Choosing among the T1 and T2′ conditions

Example 1: the molecule H₃NOSi (SMILES O=N[SiH3]) with its N–Si bond stretched to 4.40 Å, in STO-3G

The molecule H₃NOSi (SMILES O=N[SiH3]), with its N–Si bond stretched from 1.74 to 4.40 Å. Its nuclei are fixed at these points, in Å:
O 0.157 −3.064 0
N 0.793 −2.03 0
Si −0.4 2.205 0
H4 0.299 2.616 −1.215
H5 0.299 2.616 1.215
H6 −1.803 2.615 0
We keep 18 electrons in 15 localized RHF/STO-3G orbitals, and freeze 14 core electrons. Filled in Hartree–Fock: 1 = s(O), 2 = p(O), 3 = σ(O–N), 4 = πz(O–N), 5 = s(N), 6 = σ(N–Si), 7 = σ(Si–H4), 8 = σ(Si–H5), 9 = σ(Si–H6). Empty: 10 = σ*(O–N), 11 = πz*(O–N), 12 = σ*(N–Si), 13 = σ*(Si–H4), 14 = σ*(Si–H5), 15 = σ*(Si–H6).

H is the Hamiltonian in these orbitals, defined by its integrals rounded to doubles, and E₀ is its lowest singlet energy, in this finite basis and not the continuum. Energies are in millihartree, measured from the Hartree–Fock energy, rounded to −414.58867 hartree. Hartree–Fock means the solution that our iterations reach, which need not be the lowest. Bounds are proved, rounding errors included, and other numbers are only computed. The bounds are rounded outwards, and the windows between them come from the printed numbers. A solve can stop short of its optimum, usually by under 0.1 millihartree, so two solves of the same program can differ slightly.

A lower bound L comes from a semidefinite program that writes H − L as a sum of squares, plus terms that vanish at this electron number and spin. The P, Q and G conditions supply the squares O†O in which O is a sum of terms a_p a_q (P), of terms a†_p a†_q (Q), or of terms a†_p a_q and a constant (G). The T2′ condition supplies (C + u)†(C + u) + (C + v)(C + v)†, whose three-body parts cancel. Here C is a sum of cubic terms a†_p a_q a_r, and u and v are sums of single annihilators. The T1 condition supplies C†C + CC† with C a sum of terms a_p a_q a_r. For a singlet, T1 and T2′ each split by the spin of C, into a doublet and a quartet part. The quartet part of T2′ has no u or v, so it is plain T2. The dual program minimizes the energy over one- and two-electron density matrices that give the vanishing terms a zero mean and no allowed square a negative one. No real state need have these relaxed density matrices. A square's mean is a quadratic form in its coefficients, so each condition says that this form's matrix has no negative eigenvalue. To write it, we normal-order the terms with respect to Hartree–Fock, and count distinct products of spin-orbital operators as orthonormal.

An upper bound comes from a trial state, for which we try two or more choices of orbitals and starting point, suggested by a rough solve with the whole T2′ doublet, and keep the most promising. Apart from the bound, we compute the state's second-order perturbation correction, from a random sample of its terms if there are too many to sum.

A selected-CI trial state of about 200,000 determinants in natural orbitals gives E₀ ≤ −414.8, and second-order perturbation theory would lower its energy by 0.01. P and G alone give E₀ ≥ −583.7, so the window between the bounds is 168.9 wide.

P, Q, G and the whole T2′ doublet give E₀ ≥ −420.2, a window of 5.4. All of T1 and the T2 quartet add less than 0.1 to that.

In full, the cubic conditions have 1120 rows (T1 doublet), 455 rows (T1 quartet), 3375 rows (T2′ doublet) and 1575 rows (T2 quartet), one for each independent cubic term. We now start again without them, and add only some at a time, chosen by where their three orbital indices lie. Each round tries several additions, and keeps the one that gains most per new row. We stop after nine rounds, or sooner if we have fewer than four additions to try, or if what is left to gain is under 3% of the rise from our first bound to the whole T2′ doublet's. The sets of orbitals are these.
set | what it holds | orbitals
occupied | the filled orbitals | 1–9
empty | the empty orbitals | 10–15
π | the π bonds and antibonds | 4, 11
correlated | the orbitals whose occupation changes most in the trial state | 2, 4, 6, 11, 12

Before trying a change, we find the lowest and the fifth-lowest eigenvalue of the enlarged matrix at the present relaxed density matrices, in thousandths. A negative eigenvalue is a violation, and any above −0.05 is shown as 0.

For each cubic condition we consider all its rows, those with a repeated index, and those with at least one, two or three indices in each set. A round's candidates are the ones that would add at least 20 rows and at least 25% to our cubic rows, with only one of each size for each condition. If there are more than nine, we make a quick estimate of the lowest eigenvalue with each, and try the six with the lowest ratio of that to √(new rows), and three others at random. We also try Q in every round until we add it.

Round 1. We try Q and 9 of the 49 candidates.
addition | new rows | lowest eigenvalue | fifth
(a) Q, in full | 225 | −218.0 | −28.3
(b) T1 doublet, all three indices in the occupied set | 240 | 0 | 0
(c) T1 doublet, a repeated index | 210 | −187.4 | −50.5
(d) T1 quartet, in full | 455 | −53.2 | −36.5
(e) T2′ doublet, at least two indices in the π set | 164 | −147.8 | −71.2
(f) T2′ doublet, all three indices in the correlated set | 125 | −113.8 | −61.1
(g) T2′ doublet, a repeated index | 645 | −251.1 | −193.9
(h) T2 quartet, at least two indices in the π set | 67 | −86.7 | −43.3
(i) T2 quartet, all three indices in the correlated set | 50 | −72.8 | −14.1
(j) T2 quartet, a repeated index | 210 | −77.1 | −4.3
Gains (here and below, from the unrounded bounds), largest first: (a) 121, (g) 76.8, (e) 44.6, (c) 32.7, (d) 27.5, (f) 25.8, (h) 15.2, (i) 9.1, (j) 3.3, (b) 0.00.
We add (a), which gives E₀ ≥ −462.4, a window of 47.6.

Round 2, with 225 rows of Q. We try 9 of the 49 candidates.
addition | new rows | lowest eigenvalue | fifth
(a) T1 doublet, at least two indices in the empty set | 394 | −7.3 | −4.3
(b) T1 doublet, at least one index in the π set | 392 | −19.6 | −3.5
(c) T1 doublet, all three indices in the correlated set | 40 | −14.7 | 0
(d) T1 doublet, a repeated index | 210 | −9.5 | −2.7
(e) T2′ doublet, at least two indices in the π set | 164 | −14.7 | −1.1
(f) T2′ doublet, all three indices in the correlated set | 125 | −16.7 | −7.9
(g) T2′ doublet, at least two indices in the correlated set | 875 | −20.2 | −14.8
(h) T2 quartet, all three indices in the correlated set | 50 | −7.2 | 0
(i) T2 quartet, at least two indices in the correlated set | 400 | −21.2 | −3.6
Gains, largest first: (g) 6.5, (f) 1.3, (d) 1.1, (e) 1.1, (i) 1.1, (a) 1.0, (b) 0.88, (h) 0.20, (c) 0.07.
We add (f), which gives E₀ ≥ −461.1, a window of 46.3.

Round 3, with 225 rows of Q and 125 rows of T2′ doublet. We try 9 of the 47 candidates.
addition | new rows | lowest eigenvalue | fifth
(a) T1 doublet, at least two indices in the π set | 54 | −10.3 | 0
(b) T1 doublet, at least one index in the π set | 392 | −20.6 | −4.9
(c) T1 doublet, all three indices in the correlated set | 40 | −15.7 | 0
(d) T1 doublet, at least two indices in the correlated set | 290 | −18.1 | −5.1
(e) T1 doublet, at least one index in the correlated set | 790 | −21.2 | −9.2
(f) T2′ doublet, all three indices in the empty set | 208 | −5.7 | −3.6
(g) T2′ doublet, at least two indices in the π set | 120 | −7.9 | −0.6
(h) T2′ doublet, at least one index in the π set | 1080 | −22.4 | −8.2
(i) T2′ doublet, a repeated index | 580 | −20.9 | −10.9
Gains, largest first: (i) 13.2, (h) 6.5, (e) 4.6, (b) 0.82, (f) 0.70, (d) 0.67, (g) 0.46, (a) 0.22, (c) 0.11.
We add (i), which gives E₀ ≥ −447.9, a window of 33.1.

Round 4, with 225 rows of Q and 705 rows of T2′ doublet. We try 9 of the 34 candidates.
addition | new rows | lowest eigenvalue | fifth
(a) T1 doublet, all three indices in the occupied set | 240 | 0 | 0
(b) T1 doublet, at least two indices in the occupied set | 726 | −5.8 | −3.1
(c) T1 doublet, at least two indices in the empty set | 394 | −18.6 | −2.5
(d) T1 doublet, at least one index in the π set | 392 | −20.9 | −1.6
(e) T1 doublet, at least two indices in the correlated set | 290 | −18.8 | −0.6
(f) T1 doublet, at least one index in the correlated set | 790 | −20.9 | −6.1
(g) T1 doublet, a repeated index | 210 | −20.3 | −0.6
(h) T2′ doublet, at least two indices in the correlated set | 600 | −13.1 | −5.8
(i) T2 quartet, at least two indices in the correlated set | 400 | −15.6 | −1.1
Gains, largest first: (h) 10.3, (f) 2.0, (b) 1.6, (c) 1.2, (d) 0.53, (e) 0.47, (i) 0.39, (g) 0.08, (a) 0.05.
We add (h), which gives E₀ ≥ −437.6, a window of 22.8.

Round 5, with 225 rows of Q and 1305 rows of T2′ doublet. We try 9 of the 27 candidates.
addition | new rows | lowest eigenvalue | fifth
(a) T1 quartet, at least one index in the empty set | 371 | −2.0 | −0.8
(b) T2′ doublet, at least one index in the occupied set | 1974 | −12.3 | −8.9
(c) T2′ doublet, at least two indices in the empty set | 708 | −7.9 | −7.3
(d) T2′ doublet, at least one index in the empty set | 1680 | −12.3 | −9.1
(e) T2′ doublet, at least one index in the π set | 540 | −8.0 | −1.3
(f) T2′ doublet, in full | 2070 | −12.5 | −9.5
(g) T2 quartet, at least two indices in the empty set | 549 | −4.8 | −1.7
(h) T2 quartet, at least two indices in the correlated set | 400 | −5.4 | 0
(i) T2 quartet, in full | 1575 | −6.2 | −3.7
Gains, largest first: (f) 17.3, (b) 17.0, (d) 17.0, (c) 11.3, (i) 3.1, (e) 2.3, (g) 1.4, (a) 0.49, (h) 0.00.
We add (c), which gives E₀ ≥ −426.3, a window of 11.5.

Round 6, with 225 rows of Q and 2013 rows of T2′ doublet. We try 9 of the 15 candidates.
addition | new rows | lowest eigenvalue | fifth
(a) T1 doublet, at least one index in the occupied set | 1050 | −2.7 | −0.4
(b) T1 doublet, in full | 1120 | −2.8 | −0.9
(c) T2′ doublet, in full | 1362 | −5.1 | −3.1
(d) T2′ doublet, at least one index in the empty set | 972 | −5.1 | −3.0
(e) T2′ doublet, at least one index in the correlated set | 882 | −5.1 | −2.9
(f) T2 quartet, at least one index in the occupied set | 1485 | −1.9 | −0.2
(g) T2 quartet, at least two indices in the empty set | 549 | 0 | 0
(h) T2 quartet, at least one index in the π set | 561 | 0 | 0
(i) T2 quartet, at least one index in the correlated set | 1125 | −2.7 | 0
Gains, largest first: (c) 6.0, (d) 5.7, (e) 4.3, (b) 0.84, (g) 0.04, (h) 0.04, (f) 0.03, (a) 0.00, (i) 0.00.
We add (d), which gives E₀ ≥ −420.5, a window of 5.7.

Example 2: the nitronium ion with its O1–N and N–O3 bonds stretched to 2.15 Å, in 6-31G

The definitions and methods carry over from above, with every symbol now referring to this example.

The nitronium ion (NO₂⁺, SMILES O=[N+]=O, with its heavy atoms numbered from the left), with its O1–N and N–O3 bonds stretched from 1.09 to 2.15 Å. Its nuclei are fixed at these points, in Å:
O1 0 0 2.15
N 0 0 0
O3 0 0 −2.15
We keep 16 electrons in 24 localized RHF/6-31G orbitals, and freeze 6 core electrons. Filled in Hartree–Fock: 1 = s(O1), 2 = px(O1), 3 = py(O1), 4 = s(N), 5 = pz(N), 6 = s(O3), 7 = px(O3), 8 = py(O3). Empty: 9 = pz(O1), 10 = px(N), 11 = py(N), 12 = pz(O3). Outer (empty, and beyond the valence shells): 13–16 = s, px, py, pz on O1; 17–20 = s, px, py, pz on N; 21–24 = s, px, py, pz on O3.

Energies are in millihartree, measured from the Hartree–Fock energy, rounded to −203.05511 hartree.

A selected-CI trial state of about 1 million determinants in localized orbitals gives E₀ ≤ −614.7, and second-order perturbation theory would lower its energy by 3.8. P, Q and G give E₀ ≥ −808.4, so the window between the bounds is 193.7 wide.

P, Q, G and the whole T2′ doublet give E₀ ≥ −704.3, a window of 89.6. With all of T1 and the T2 quartet as well, E₀ ≥ −701.9, a window of 87.2.

In full, the cubic conditions have 4600 rows (T1 doublet), 2024 rows (T1 quartet), 13824 rows (T2′ doublet) and 6624 rows (T2 quartet), one for each independent cubic term. The sets of orbitals are these.
set | what it holds | orbitals
occupied | the filled orbitals | 1–8
O3 | the orbitals that involve O3 | 6–8, 12, 21–24
empty | the empty orbitals | 9–24
correlated | the orbitals whose occupation changes most in the trial state | 2, 5, 7–12

Round 1. We try 9 of the 31 candidates.
addition | new rows | lowest eigenvalue | fifth
(a) T1 doublet, all three indices in the correlated set | 168 | −35.5 | −25.2
(b) T1 doublet, at least two indices in the empty set | 3408 | −18.0 | −3.3
(c) T2′ doublet, all three indices in the correlated set | 512 | −156.5 | −80.8
(d) T2′ doublet, at least two indices in the correlated set | 3584 | −186.6 | −140.2
(e) T2′ doublet, at least one index in the correlated set | 9728 | −209.4 | −151.2
(f) T2′ doublet, at least one index in the empty set | 13312 | −185.0 | −116.2
(g) T2′ doublet, a repeated index | 1680 | −127.8 | −43.3
(h) T2 quartet, all three indices in the correlated set | 224 | −63.3 | −31.1
(i) T2 quartet, a repeated index | 552 | −29.1 | −2.0
Gains (here and below, from the unrounded bounds), largest first: (f) 87.8, (e) 78.3, (d) 23.6, (g) 20.5, (c) 6.9, (i) 1.7, (b) 1.2, (h) 1.2, (a) 0.92.
We add (c), which gives E₀ ≥ −801.5, a window of 186.8.

Round 2, with 512 rows of T2′ doublet. We try 9 of the 35 candidates.
addition | new rows | lowest eigenvalue | fifth
(a) T1 doublet, a repeated index | 552 | −16.1 | −1.1
(b) T1 quartet, at least one index in the empty set | 1968 | −18.3 | −3.4
(c) T2′ doublet, all three indices in the occupied set | 448 | −80.4 | −33.3
(d) T2′ doublet, at least two indices in the occupied set | 3328 | −115.0 | −63.2
(e) T2′ doublet, at least one index in the occupied set | 9280 | −134.0 | −88.8
(f) T2′ doublet, at least two indices in the correlated set | 3072 | −117.0 | −71.2
(g) T2′ doublet, at least one index in the correlated set | 9216 | −129.6 | −89.0
(h) T2′ doublet, a repeated index | 1504 | −107.2 | −38.5
(i) T2 quartet, at least two indices in the correlated set | 1696 | −37.0 | −18.5
Gains, largest first: (e) 75.0, (g) 71.3, (d) 25.7, (h) 21.9, (f) 16.7, (c) 5.1, (b) 0.83, (i) 0.29, (a) 0.18.
We add (h), which gives E₀ ≥ −779.6, a window of 164.9.

Round 3, with 2016 rows of T2′ doublet. We try 9 of the 30 candidates.
addition | new rows | lowest eigenvalue | fifth
(a) T1 doublet, at least two indices in the correlated set | 1192 | −18.8 | −11.9
(b) T1 quartet, all three indices in the empty set | 560 | 0 | 0
(c) T1 quartet, at least two indices in the empty set | 1520 | 0 | 0
(d) T2′ doublet, at least two indices in the occupied set | 2856 | −41.1 | −15.3
(e) T2′ doublet, at least one index in the occupied set | 8472 | −56.6 | −30.4
(f) T2′ doublet, all three indices in the empty set | 3336 | −6.6 | −3.0
(g) T2′ doublet, at least two indices in the correlated set | 2688 | −45.9 | −24.8
(h) T2′ doublet, at least one index in the correlated set | 8448 | −58.4 | −31.3
(i) T2′ doublet, in full | 11808 | −59.8 | −31.9
Gains, largest first: (i) 75.2, (h) 68.3, (e) 65.8, (g) 27.3, (d) 23.5, (f) 7.1, (a) 0.83, (b) 0.00, (c) 0.00.
We add (g), which gives E₀ ≥ −752.3, a window of 137.6.

Round 4, with 4704 rows of T2′ doublet. We try 9 of the 25 candidates.
addition | new rows | lowest eigenvalue | fifth
(a) T1 doublet, at least one index in the empty set | 4432 | −4.2 | −3.8
(b) T2′ doublet, at least two indices in the occupied set | 1896 | −6.5 | −4.5
(c) T2′ doublet, at least one index in the occupied set | 6216 | −14.2 | −8.6
(d) T2′ doublet, at least two indices in the O3 set | 2190 | −6.3 | −3.1
(e) T2′ doublet, at least one index in the empty set | 8952 | −16.0 | −9.2
(f) T2′ doublet, at least one index in the correlated set | 5760 | −14.8 | −9.2
(g) T2′ doublet, in full | 9120 | −16.4 | −9.7
(h) T2 quartet, at least one index in the empty set | 6400 | −1.8 | −0.9
(i) T2 quartet, in full | 6624 | −2.0 | −1.3
Gains, largest first: (g) 48.0, (e) 47.2, (c) 44.4, (f) 41.2, (b) 19.6, (d) 14.2, (a) 8.4, (i) 1.8, (h) 1.4.
We add (b), which gives E₀ ≥ −732.8, a window of 118.1.

Round 5, with 6600 rows of T2′ doublet. We try 9 of the 17 candidates.
addition | new rows | lowest eigenvalue | fifth
(a) T1 doublet, at least one index in the correlated set | 3240 | −4.2 | −4.0
(b) T1 doublet, at least two indices in the empty set | 3408 | −1.8 | 0
(c) T1 doublet, at least one index in the empty set | 4432 | −4.3 | −4.1
(d) T1 doublet, in full | 4600 | −4.3 | −4.1
(e) T1 quartet, at least one index in the empty set | 1968 | 0 | 0
(f) T2′ doublet, at least one index in the correlated set | 4320 | −7.0 | −3.9
(g) T2′ doublet, at least two indices in the O3 set | 1728 | −3.5 | −2.2
(h) T2′ doublet, in full | 7224 | −7.3 | −4.3
(i) T2 quartet, at least one index in the correlated set | 4704 | −0.6 | 0
Gains, largest first: (h) 28.3, (f) 25.3, (g) 7.1, (d) 7.0, (c) 6.8, (a) 3.2, (b) 0.01, (e) 0.01, (i) 0.01.
We add (f), which gives E₀ ≥ −707.4, a window of 92.7.

Round 6, with 10920 rows of T2′ doublet.
addition | new rows | lowest eigenvalue | fifth
(a) T1 doublet, at least one index in the correlated set | 3240 | −2.8 | −2.2
(b) T1 doublet, at least two indices in the empty set | 3408 | −1.3 | 0
(c) T1 doublet, at least one index in the empty set | 4432 | −3.8 | −3.1
(d) T1 doublet, in full | 4600 | −3.8 | −3.1
(e) T2′ doublet, in full | 2904 | −1.7 | −0.8
(f) T2 quartet, at least one index in the correlated set | 4704 | 0 | 0
(g) T2 quartet, at least two indices in the empty set | 4928 | 0 | 0
(h) T2 quartet, at least one index in the empty set | 6400 | 0 | 0
(i) T2 quartet, in full | 6624 | −0.1 | 0
Gains, largest first: (d) 3.6, (c) 3.5, (e) 3.0, (a) 1.9, (b) 0.03, (f) 0.03, (g) 0.03, (h) 0.03, (i) 0.03.
We add (e), which gives E₀ ≥ −704.5, a window of 89.8.

Example 3: isodiazene with its N1–H4 bond stretched to 1.45 Å, in 6-31G

The definitions and methods carry over from above, with every symbol now referring to this example.

Isodiazene (H₂N₂, SMILES [NH2+]=[N-], with its heavy atoms numbered from the left), with its N1–H4 bond stretched from 1.06 to 1.45 Å. Its nuclei are fixed at these points, in Å:
N1 −0.035 −0.43 0
N2 0.006 0.756 0
H3 −0.931 −0.995 0
H4 1.136 −1.286 0
We keep 12 electrons in 20 localized RHF/6-31G orbitals, and freeze 4 core electrons. Filled in Hartree–Fock: 1 = σ(N1–N2), 2 = πz(N1–N2), 3 = σ(N1–H3), 4 = σ(N1–H4), 5 = sp(N2), 6 = p(N2). Empty: 7 = σ*(N1–N2), 8 = πz*(N1–N2), 9 = σ*(N1–H3), 10 = σ*(N1–H4). Outer (empty, and beyond the valence shells): 11–14 = s, px, py, pz on N1; 15–18 = s, px, py, pz on N2; 19 = s on H3; 20 = s on H4.

Energies are in millihartree, measured from the Hartree–Fock energy, rounded to −109.84529 hartree.

A selected-CI trial state of about 1.8 million determinants in localized orbitals gives E₀ ≤ −267.7, and second-order perturbation theory would lower its energy by 0.25. P, Q and G give E₀ ≥ −342.5, so the window between the bounds is 74.8 wide.

P, Q, G and the whole T2′ doublet give E₀ ≥ −270.9, a window of 3.2. All of T1 and the T2 quartet add less than 0.1 to that.

In full, the cubic conditions have 2660 rows (T1 doublet), 1140 rows (T1 quartet), 8000 rows (T2′ doublet) and 3800 rows (T2 quartet), one for each independent cubic term. The sets of orbitals are these.
set | what it holds | orbitals
occupied | the filled orbitals | 1–6
empty | the empty orbitals | 7–20
π | the π bonds and antibonds | 2, 8
correlated | the orbitals whose occupation changes most in the trial state | 2, 6, 8, 10

Round 1. We try 9 of the 49 candidates.
addition | new rows | lowest eigenvalue | fifth
(a) T1 doublet, at least two indices in the occupied set | 574 | −5.1 | −3.6
(b) T1 doublet, at least two indices in the π set | 74 | −2.3 | 0
(c) T1 doublet, in full | 2660 | −16.2 | −11.8
(d) T2′ doublet, at least two indices in the occupied set | 1728 | −28.2 | −13.7
(e) T2′ doublet, at least two indices in the π set | 224 | −10.2 | −3.5
(f) T2′ doublet, at least one index in the π set | 2168 | −33.4 | −19.7
(g) T2′ doublet, all three indices in the correlated set | 64 | −13.8 | 0
(h) T2′ doublet, at least two indices in the correlated set | 832 | −26.1 | −15.9
(i) T2 quartet, all three indices in the correlated set | 24 | −3.9 | 0
Gains (here and below, from the unrounded bounds), largest first: (d) 30.2, (c) 23.0, (f) 22.6, (h) 4.8, (a) 1.2, (e) 1.0, (g) 0.17, (i) 0.05, (b) 0.02.
We add (d), which gives E₀ ≥ −312.2, a window of 44.5.

Round 2, with 1728 rows of T2′ doublet. We try 9 of the 28 candidates.
addition | new rows | lowest eigenvalue | fifth
(a) T1 doublet, at least one index in the empty set | 2590 | −7.3 | −3.5
(b) T1 doublet, at least one index in the π set | 722 | −8.5 | −2.7
(c) T1 doublet, at least one index in the correlated set | 1300 | −9.0 | −3.7
(d) T1 quartet, at least one index in the occupied set | 776 | −2.6 | −1.7
(e) T2′ doublet, in full | 6272 | −21.2 | −14.7
(f) T2′ doublet, at least one index in the π set | 1540 | −19.4 | −8.7
(g) T2′ doublet, at least two indices in the correlated set | 512 | −16.9 | −7.2
(h) T2′ doublet, at least one index in the correlated set | 2816 | −20.2 | −14.0
(i) T2′ doublet, a repeated index | 812 | −10.4 | −4.9
Gains, largest first: (e) 41.3, (h) 29.6, (f) 16.8, (i) 13.8, (g) 10.7, (a) 6.3, (c) 2.5, (b) 1.3, (d) 0.77.
We add (g), which gives E₀ ≥ −301.5, a window of 33.8.

Round 3, with 2240 rows of T2′ doublet. We try 9 of the 27 candidates.
addition | new rows | lowest eigenvalue | fifth
(a) T1 doublet, at least one index in the occupied set | 1750 | −2.7 | −1.4
(b) T1 doublet, at least one index in the empty set | 2590 | −2.4 | −1.9
(c) T2′ doublet, at least one index in the occupied set | 3168 | −8.4 | −5.8
(d) T2′ doublet, all three indices in the empty set | 2592 | −4.6 | −2.5
(e) T2′ doublet, in full | 5760 | −10.4 | −7.3
(f) T2′ doublet, at least one index in the π set | 1152 | −6.2 | −3.1
(g) T2′ doublet, at least one index in the correlated set | 2304 | −6.9 | −5.0
(h) T2′ doublet, a repeated index | 696 | −4.7 | −3.0
(i) T2 quartet, at least two indices in the empty set | 2996 | −0.6 | −0.5
Gains, largest first: (e) 30.6, (c) 27.8, (g) 18.9, (h) 9.9, (f) 9.8, (d) 9.7, (b) 3.5, (a) 1.4, (i) 0.47.
We add (h), which gives E₀ ≥ −291.6, a window of 23.9.

Round 4, with 2936 rows of T2′ doublet. We try 9 of the 23 candidates.
addition | new rows | lowest eigenvalue | fifth
(a) T1 doublet, at least one index in the occupied set | 1750 | −1.6 | −0.4
(b) T1 quartet, at least one index in the occupied set | 776 | −0.6 | 0
(c) T1 quartet, in full | 1140 | −0.8 | 0
(d) T2′ doublet, at least one index in the occupied set | 2952 | −5.1 | −3.7
(e) T2′ doublet, all three indices in the empty set | 2112 | −2.1 | −1.3
(f) T2′ doublet, in full | 5064 | −6.8 | −4.9
(g) T2′ doublet, at least one index in the π set | 1080 | −2.7 | −1.7
(h) T2′ doublet, at least one index in the correlated set | 2160 | −5.2 | −3.3
(i) T2 quartet, at least two indices in the occupied set | 804 | 0 | 0
Gains, largest first: (f) 20.7, (d) 19.1, (h) 14.7, (g) 6.8, (e) 4.8, (a) 0.31, (c) 0.09, (b) 0.04, (i) 0.00.
We add (h), which gives E₀ ≥ −276.9, a window of 9.2.

Round 5, with 5096 rows of T2′ doublet. We try 9 of the 14 candidates.
addition | new rows | lowest eigenvalue | fifth
(a) T1 doublet, at least one index in the empty set | 2590 | −0.8 | −0.3
(b) T1 doublet, at least one index in the correlated set | 1300 | −0.1 | 0
(c) T1 doublet, in full | 2660 | −0.8 | −0.4
(d) T2′ doublet, at least one index in the occupied set | 1584 | −1.7 | −1.2
(e) T2′ doublet, all three indices in the empty set | 1320 | −0.7 | −0.3
(f) T2′ doublet, in full | 2904 | −2.2 | −1.3
(g) T2 quartet, at least one index in the occupied set | 2526 | 0 | 0
(h) T2 quartet, at least one index in the correlated set | 1880 | 0 | 0
(i) T2 quartet, in full | 3800 | −0.1 | 0
Gains, largest first: (f) 6.0, (d) 5.7, (e) 1.0, (c) 0.36, (a) 0.34, (b) 0.00, (g) 0.00, (h) 0.00, (i) 0.00.
We add (d), which gives E₀ ≥ −271.2, a window of 3.5.